Is there a gap in a chain of 4 species with biased exchange?

Each site of an infinite chain has the states |0⟩, |1⟩, |2⟩, |3⟩, and H = Σhᵢ, where hᵢ acts on 2 consecutive sites as P₁ + P₂ + P₃ + P₄ + 3P₅ + P₆, with orthogonal projectors on
P₁: |02⟩ − 3|20⟩
P₂: |03⟩ − 2|30⟩
P₃: |12⟩ − 2|21⟩
P₄: |13⟩ − 4|31⟩
P₅: |23⟩ − 4|32⟩
P₆: the span of |11⟩, |22⟩, |33⟩
Bound Δ, the infimum of the positive spectrum over all finite defects and domain walls between zero-energy states.

All bounds are rounded outwards (lower ones down, upper ones up). The percentage width comes from the printed bounds, as does the percentage after “at least”, which is rounded down.

The moves conserve the counts N(1), N(2) and N(3). Up to period 3, the repeating patterns on which no term acts are 0, 01 and 001.

Upper bounds. H maps a finite defect in such patterns only to other shapes and positions of it, and any positive level among these is at least Δ (z is the Bloch phase per step, tried at ±1). A search of hundreds of defects for low levels gave these examples:
- …000 2 000… only hops, in steps of 1. On it 10H = 10 − 3z − 3z⁻¹. At z = 1 this is 2/5.
- …0101 2 0101… and …1010 2 1010… form a closed class, which travels in steps of 2. On it 10H = [[11,−4−3z⁻¹], [−4−3z,9]]. At z = 1 the lowest level is (2 − √2)/2 ≤ 0.2929.
- …000 3 000… only hops, in steps of 1. On it 5H = 5 − 2z − 2z⁻¹. At z = 1 this is 1/5.

On 3 sites, h₁+h₂ splits the strings on which it acts into connected classes. Those with the lowest nonzero levels are:
002 020 200: [[1,−3,0], [−3,10,−3], [0,−3,9]]/10, eigenvalues 0, 7/10, 13/10
003 030 300: [[1,−2,0], [−2,5,−2], [0,−2,4]]/5, eigenvalues 0, 3/5, 7/5
012 021 201: [[2,−4,0], [−4,9,−3], [0,−3,9]]/10, characteristic polynomial x(25x² − 50x + 23), eigenvalues 0, (5 − √2)/5, (5 + √2)/5
013 031 301: [[5,−20,0], [−20,97,−34], [0,−34,68]]/85, characteristic polynomial x(85x² − 170x + 69), eigenvalues 0, (85 − 4√85)/85, (85 + 4√85)/85
022 202 220: [[11,−3,0], [−3,10,−3], [0,−3,19]]/10, eigenvalues 7/10, 13/10, 2
023 032 203 230 302 320: [[47,−120,−51,0,0,0], [−120,514,0,0,−68,0], [−51,0,187,−68,0,0], [0,0,−68,166,0,−120], [0,−68,0,0,153,−51], [0,0,0,−120,−51,633]]/170, eigenvalues 0, 0.583, 0.813, 1.42, 3.26, …
033 303 330 (and 2 more with this spectrum): [[6,−2,0], [−2,5,−2], [0,−2,9]]/5, eigenvalues 3/5, 7/5, 2
102 120 210: [[1,−3,0], [−3,11,−4], [0,−4,8]]/10, characteristic polynomial x(50x² − 100x + 41), eigenvalues 0, (10 − 3√2)/10, (10 + 3√2)/10
113 131 311 (and 1 more with this spectrum): [[18,−4,0], [−4,17,−4], [0,−4,33]]/17, eigenvalues 13/17, 21/17, 2

A short certificate, checked exactly, is M = {h₁,h₂} + ΣᵢΣ_P aᵢ(P) g(P) Pᵢ ≥ 0, where h = Σg(P) P:
projector | g | a₁, a₂ | g − Σa
P₁ | 1 | 0.4, 0.43 | 0.17
P₂ | 1 | 0.39, 0.44 | 0.17
P₃ | 1 | 0.45, 0.38 | 0.17
P₄ | 1 | 0.2, 0.63 | 0.17
P₅ | 3 | 1.4, 1.43 | 0.17
P₆ | 1 | 0.42, 0.41 | 0.17
The anticommutators have total weight 1 at distance 1, as in H², and farther terms commute and have products ≥ 0. So the translates of M add up to at most H² − 0.17H, and Δ ≥ 0.17.

Lower bounds. Let εₘ be the least nonzero level of m consecutive terms with open ends. Terms more than 1 apart commute, so their products are ≥ 0, and ‖h‖ ≤ 3. Squaring the block and adding its translates, as Knabe did, then gives Δ ≥ (mεₘ − 3)/(m − 1), which no length below makes positive. More flexibly, a semidefinite program makes Σᵢⱼhᵢhⱼ/(m − |i − j|) − γΣhᵢ/m + Y⊗1 − 1⊗Y ≥ 0 on the block, where Y acts on the excited states of m − 1 terms, within each class of strings that they connect. Over all translates Y cancels and only distant products are missing, so H² ≥ γH and Δ ≥ γ.
m | largest matrix | εₘ ≥ | in the class of | unknowns in Y | γ | seconds
2 | 6 | 0.5661 | 013 | 8 | 0.199999 | 0.1
3 | 12 | 0.4098 | 0013 | – | not run | 0.05
4 | 30 | 0.3368 | 00013 | – | not run | 0.1
5 | 90 | 0.2966 | 000013 | – | not run | 0.3

What mattered at m = 2. Each version of that inequality is limited by a worst block state (uncertified), whose products at distance 0, 1, … add up to about the best γ, in units of its energy.
version | % of its energy in the leading parts of h | products by distance | γ
Y = 0 | P₂: 50, P₄: 50 | 1.000, −0.868 | 0.132
full | P₂: 100 | 1.000, −0.800 | 0.199999

So 0.199999 ≤ Δ ≤ 1/5, a width of under 0.001% of the upper bound. The level ε₅ exceeds Δ by at least 48%.